Bosons with frustrated hopping on the cross-linked ladder at fixed chemical potential: moment bootstrap

Each site of the infinite cross-linked ladder (two legs, with both diagonals in every square) holds any number of bosons, n = b†b. A site has 2 leg bonds, 1 rung bond and 2 diagonal bonds.
H = Σ_leg (b_i†b_j + h.c.) + 3 Σ_rung (b_i†b_j + h.c.) + 2 Σ_diagonal (b_i†b_j + h.c.) + 30 Σ n_i(n_i − 1) − 42 Σ n_i.
Bound e, the lowest energy per site over all particle numbers.

Bounds and proved ranges are rounded outwards (lower ends down, upper ends up). Gaps come from the rounded bounds.

For a first lower bound, dropping (b_i + b_j)†(b_i + b_j) ≥ 0 from every bond leaves 30n(n − 1) − 51n on each site. For n = 0, 1, 2, … this convex function starts 0, −51, −42, 27, so e ≥ −51.

Trial states give the upper bounds −42 from mean-field theory, which has n = 1; −42.4157 from a product of clusters of 4 sites; −42.2471, −42.5008, −42.5354 and −42.5359 from matrix-product states of bond dimension 2, 4, 8 and 12.

The bootstrap works with the moments of a large periodic lattice's ground state, which stays a ground state when averaged over the space group, complex conjugation and the global phase. Let 1 be a neighbour of site 0 across a leg bond, 2 be a neighbour across a rung bond and 3 be a neighbour across a diagonal bond, and average over the choices. Then
e = −42⟨n⟩ + 30⟨b†²b²⟩ + 2⟨b₀†b₁⟩ + 3⟨b₀†b₂⟩ + 4⟨b₀†b₃⟩.
Minimizing this under constraints that the ground state obeys gives a lower bound. For any operators O, the matrix ⟨O†O′⟩ is positive (positivity), and ⟨[H, O]⟩ = 0 (stationarity). As no O can lower the energy, the matrix G(O, O′) = ½⟨O†[H, O′] + O′†[H, O]⟩ is positive too (stability). For example,
G(b, b) = 42⟨n⟩ − 60⟨b†²b²⟩ − 2⟨b₀†b₁⟩ − 3⟨b₀†b₂⟩ − 4⟨b₀†b₃⟩
G(b†, b†) = −42 + 78⟨n⟩ + 60⟨b†²b²⟩ + 2⟨b₀†b₁⟩ + 3⟨b₀†b₂⟩ + 4⟨b₀†b₃⟩
G(n, n) = −2⟨b₀†b₁⟩ − 3⟨b₀†b₂⟩ − 4⟨b₀†b₃⟩
G(b², b²) = 24⟨b†²b²⟩ − 120⟨b†³b³⟩ − 4⟨b₀†²b₀b₁⟩ − 6⟨b₀†²b₀b₂⟩ − 8⟨b₀†²b₀b₃⟩
G(b†b², b†b²) = −18⟨b†²b²⟩ − 138⟨b†³b³⟩ − 60⟨b†⁴b⁴⟩ − 4⟨b₀†²b₀b₁⟩ − 6⟨b₀†²b₀b₂⟩ − 8⟨b₀†²b₀b₃⟩ − 2⟨b₀†³b₀²b₁⟩ − 3⟨b₀†³b₀²b₂⟩ − 4⟨b₀†³b₀²b₃⟩
G(b†², b†²) = −48 + 624⟨n⟩ + 696⟨b†²b²⟩ + 120⟨b†³b³⟩ + 8⟨b₀†b₁⟩ + 12⟨b₀†b₂⟩ + 16⟨b₀†b₃⟩ + 4⟨b₀†²b₀b₁⟩ + 6⟨b₀†²b₀b₂⟩ + 8⟨b₀†²b₀b₃⟩
G(b, b†b²) = −18⟨b†²b²⟩ − 60⟨b†³b³⟩ − 2⟨b₀†²b₀b₁⟩ − 3⟨b₀†²b₀b₂⟩ − 4⟨b₀†²b₀b₃⟩

The first rung is positivity for the operators 1, b₀², b₀³, and b, b† and n on site 0 and its 5 neighbours. Later rungs add stationarity and stability, which grow with the moments in use, and these groups of operators with their adjoints (not counting any that the first rung has):
hops (10 operators): b_i†b_j, n_j on bonds at site 0
far (48 operators): b within seven steps
cubics (52 operators): b_i, n_i b_i, n_i b_j, b_i†b_j² on the hops' bonds
pairs (21 operators): b_i², b_i b_j there
quartics (31 operators): b_i†²b_i², b_i†²b_i b_j, n_i n_j there
integers: ⟨O†(n₀ − m)(n₀ − m − 1)O′⟩ is positive, for m = 0…3 and O of degree 2 or less
Each dual certificate is checked in interval arithmetic. Its residual is controlled by a priori bounds ⟨b†ᵏbᵏ⟩ ≤ 1.9, 1.6, 0.67, 0.24, … for k = 1, 2, …, which follow from G(bᵏ, bᵏ) ≥ 0.

Each row keeps the earlier constraints. Where there was a choice, the first column shows the gap that each candidate would leave, and the best was taken. Gaps to −42.5359 are relative to the size of the best trial state's hopping energy, which is 0.994.
gap if added | added | moments | largest matrix | e ≥ | gap | seconds (other candidates excluded)
– | first rung | 13 | 7 | −49.4084 | 691% | 0.03
– | stationarity and stability | 20 | 7 | −49.4084 | 691% | 0.03
hops 183%, far 691%, cubics 260%, pairs 691%, quartics 276%, integers 449% | hops | 124 | 17 | −44.3553 | 183% | 0.1
far 183%, cubics 162%, pairs 170%, quartics 4.4%, integers 113%* | quartics | 344 | 48 | −42.5799 | 4.4% | 0.4
far 4.4%, cubics 3.6%, pairs 4.4%, integers 4.2% | cubics | 764 | 48 | −42.5717 | 3.6% | 3
far 1.3%, pairs 3.6%, integers 3.4% | far | 1522 | 56 | −42.5488 | 1.3% | 15
pairs 1.3%, integers 1.1% | integers | 1522 | 56 | −42.5472 | 1.1% | 15
– | pairs | 1522 | 56 | −42.5471 | 1.1% | 16
The last rung has 225 stationarity equations. Its gap is 70% without stability, 4.1% without cubics, 3.9%* without quartics, 3.4% without far, 2.2% without hops, 1.3% without integers, 1.2% without stationarity and still 1.1% without pairs. An asterisk means that the solver stalled short of the optimum, and the entry is the best that was certified with those constraints or some of them.

Some optimal moments of the first and last rungs follow. They are uncertified, and quantities at an optimum use their unrounded values. Extremizing a moment on the last rung, with the energy held below the best trial state's, proves a range for it. A dash marks a first-rung moment that isn't in e, or a range that wasn't calculated.
moment | first rung | last rung | proved range
⟨n⟩ | 1.2833 | 1.0003 | 0.9996 to 1.0016
⟨b†²b²⟩ | 0.3636 | 0.0162 | 0.0149 to 0.0184
⟨b₀†b₁⟩ | 1.283 | −0.018 | −0.029 to −0.005
⟨b₀†b₂⟩ | −1.283 | −0.171 | –
⟨b₀†b₃⟩ | −1.283 | −0.118 | –
⟨n₀n₁⟩ | – | 1.000 | –
⟨b†³b³⟩ | – | 0.00002 | –
At the last optimum, G(b, b†b²)² ≤ G(b, b) G(b†b², b†b²) reads 0.212² ≤ 42.1 × 0.715. The bounds leave open whether the density is exactly 1. Maximizing e under the same constraints, with no trial state, gives e ≤ −42.1078. In all, −42.5471 ≤ e ≤ −42.5359. Fitted to the last rung's moments, the operator A ≈ b₀ + 6.44n₀b₀ + 0.65 Σ_leg b_j + 0.51 Σ_rung b_j + 0.81 Σ_diagonal b_j + 0.1n₀ Σ_leg b_j + 0.43n₀ Σ_rung b_j − 0.086n₀ Σ_diagonal b_j + 1.12 Σ_leg n_j b_j + 7.69 Σ_rung n_j b_j + 0.91 Σ_diagonal n_j b_j has ⟨A†A⟩ = 0.0020 before rounding, against 1.0 for its first term alone, so its square is a nearly tight constraint.

With stationarity, stability, hops, quartics and cubics added, at other chemical potentials:
coefficient of Σ n | e ≥ | trial state's e | ⟨n⟩
−12 | −12.67 | −12.53 | 0.975 to 1.001
−27 | −27.581 | −27.535 | 0.990 to 1.002
−57 | −59.95 | −59.29 | 1.24 to 1.69
−72 | −86.33 | −85.48 | 1.76 to 2.02